The Hartree–Fock weight in AsN, from energy moments

AsN has a bond of 1.61 Å, with z pointing from As to N. Ĥ is the Coulomb Hamiltonian of 10 electrons (30 more are frozen) in 8 orbitals: 8σ² 9σ² 10σ² 4π⁴ of Hartree–Fock (RHF) in cc-pVTZ, and the 3 virtual combinations closest to the STO-3G space. Its rounded integrals define a finite-basis problem, not the continuum one. Energies are in mEh, with totals counted from E(RHF) = −2288.639 Eh. The Fock levels are 8σ −1097 (66% on N), 9σ −664 (62% on As), 10σ −459 (57% on N), 4π −413 (55% on N), 5π 122 (55% on As) and 11σ 466 (62% on As). Percentages are uncertified weights of orbitals on atoms and, below, of vectors in excitations i → a of the RHF determinant (only the largest are listed).

ψ is the lowest of 328 ¹A₁ states (in C₂v), with energy E₀. Bound w = |⟨Φ|ψ⟩|², for the RHF determinant Φ, from its Lanczos coefficients a_k (diagonal) and b_k, which encode its energy moments, and a sharp floor under the second level. Bounds are rounded outwards. Widths are taken from the printed bounds; other table entries, intermediate steps and diagnostics use unrounded values.

As exceptions, (V/D)², the share of the variance and the share of the slack come from the printed numbers.

The second ¹A₁ level (94% 4π → 5π), rounded down, is β = 116. A verified Cholesky factorization of Ĥ − β plus a rank-one term proves that only ψ lies below it (this step needs the whole matrix, and is not timed below). So w is Φ's whole weight below 116. These are the heaviest excitations in ψ, each with the norm V and mean energy D of its part of ĤΦ, and the first-order weight (V/D)² (all uncertified):
excitation | coupling V | energy D | (V/D)² | weight in ψ
4π² → 5π² | 276 | 920 | 0.090 | 0.073
10σ 4π → 5π 11σ | 217 | 1231 | 0.031 | 0.014
8σ 4π → 5π 11σ | 159 | 1752 | 0.0082 | 0.0055
9σ² → 5π² | 86 | 992 | 0.0075 | 0.0047
4π⁴ → 5π⁴ | 0 | – | 0 | 0.0024

Their V² make up 85% of the variance, b₁² = 429.07². With a₁ = 0, Cantelli's inequality gives w ≥ 116²/(116² + 429.07²) ≈ 0.068. Next, a₂ = 1579.54, so the Ritz values are 789.77 ∓ √(789.77² + 429.07²) = −109.03 and 1688.57. As E₀ is below the first, averaging (Ĥ − 1688.57)² in Φ gives w ≤ (429.07² + 1688.57²)/1797.60² ≈ 0.940 (Gauss). For the other side, the pivots of the Lanczos matrix minus β start from d₁ = −116, with d₂ = 1579.54 − 116 + 429.07²/116 = 3050.6. Closing the chain with a* = β + b₂²/d₂ = 116 + 803.29²/3050.6 = 327.5 makes β an eigenvalue, with the levels −254.2, 116 and 2045.2 (Gauss–Radau) and the lowest eigenvector (1, −0.5923, 0.8180). No spectrum with these moments has less weight below β (Chebyshev–Markov–Stieltjes), so w ≥ 1/(1 + 0.5923² + 0.8180²) ≈ 0.495.

Repeating this for 10 steps (1 ms to find a_k and b_k), the lowest levels also enclose E₀ (Lehmann, Ritz). The last column uses the uncertified w = 0.8880:
k | a_k | b_k | d_k | a* | E₀ ≥ | E₀ ≤ | w ≥ | w ≤ | width/(1 − w)
1 | 0 | 429 | −116 | −1471 | −1587.1 | 0 | 0.068 | 1 | 8.3
2 | 1580 | 803 | 3051 | 328 | −254.2 | −109.0 | 0.495 | 0.940 | 4.0
3 | 2402 | 1106 | 2074 | 706 | −157.2 | −126.8 | 0.763 | 0.913 | 1.3
4 | 2617 | 1275 | 1911 | 967 | −140.1 | −131.3 | 0.847 | 0.902 | 0.49
5 | 2571 | 1274 | 1604 | 1127 | −136.1 | −132.9 | 0.872 | 0.895 | 0.21
6 | 2614 | 1184 | 1487 | 1058 | −134.9 | −133.7 | 0.8817 | 0.8915 | 0.087
7 | 2352 | 1180 | 1294 | 1191 | −134.44 | −134.00 | 0.8851 | 0.8896 | 0.040
8 | 2565 | 1123 | 1374 | 1033 | −134.29 | −134.12 | 0.8866 | 0.8886 | 0.018
9 | 2469 | 1052 | 1436 | 887 | −134.220 | −134.167 | 0.88743 | 0.88813 | 0.0063
10 | 2469 | 996 | 1582 | 743 | −134.194 | −134.178 | 0.88778 | 0.88800 | 0.0020

At k = 3, 83% of the slack is in the lower bound, whose spectrum puts 0.17 at 116. The true second level has no weight, and the heaviest excited levels have 0.015 at 244 (82% 4π² → 5π²), 0.0086 at 666 (43% 9σ → 11σ) and 0.011 at 1185 (19% 10σ² → 11σ²), uncertified. Lowering β to −9 or −84 would leave w ≥ 0.520 or 0.123. Knowing E₀ = −134.18 would give Eckart's w ≥ 116/250.18 ≈ 0.463, and Gordon's w ≤ 1/(1 + (134.18/429.07)²) ≈ 0.911, and then [0.822, 0.897] at k = 2, [0.871, 0.892] at k = 3 and [0.8825, 0.8895] at k = 4.

Varying As–N, with new orbitals each time:
As–N | b₁ | a₂ | b₂ | β | w ≥ (Cantelli) | w at k = 2 | w later | heaviest excitation
1.40 Å | 396 | 1690 | 815 | 211 | 0.221 | [0.679, 0.953] | [0.9184, 0.9220] at k = 6 | 5.1% 4π² → 5π²
1.61 Å | 429 | 1580 | 803 | 116 | 0.068 | [0.495, 0.940] | [0.8851, 0.8896] at k = 7 | 7.3% 4π² → 5π²
1.90 Å | 469 | 1432 | 804 | 7 | 0.0002 | [0.221, 0.919] | [0.8156, 0.8192] at k = 9 | 12% 4π² → 5π²
2.20 Å | 498 | 1327 | 831 | −81 | none | [0.051, 0.900] | [0.6888, 0.6918] at k = 11 | 19% 4π² → 5π²
2.60 Å | 416 | 1050 | 810 | −167 | none | [0, 0.892] | [0.2570, 0.2602] at k = 13 | 17% 10σ 4π → 5π 11σ

So w falls at each step from 1.40 Å to 2.60 Å.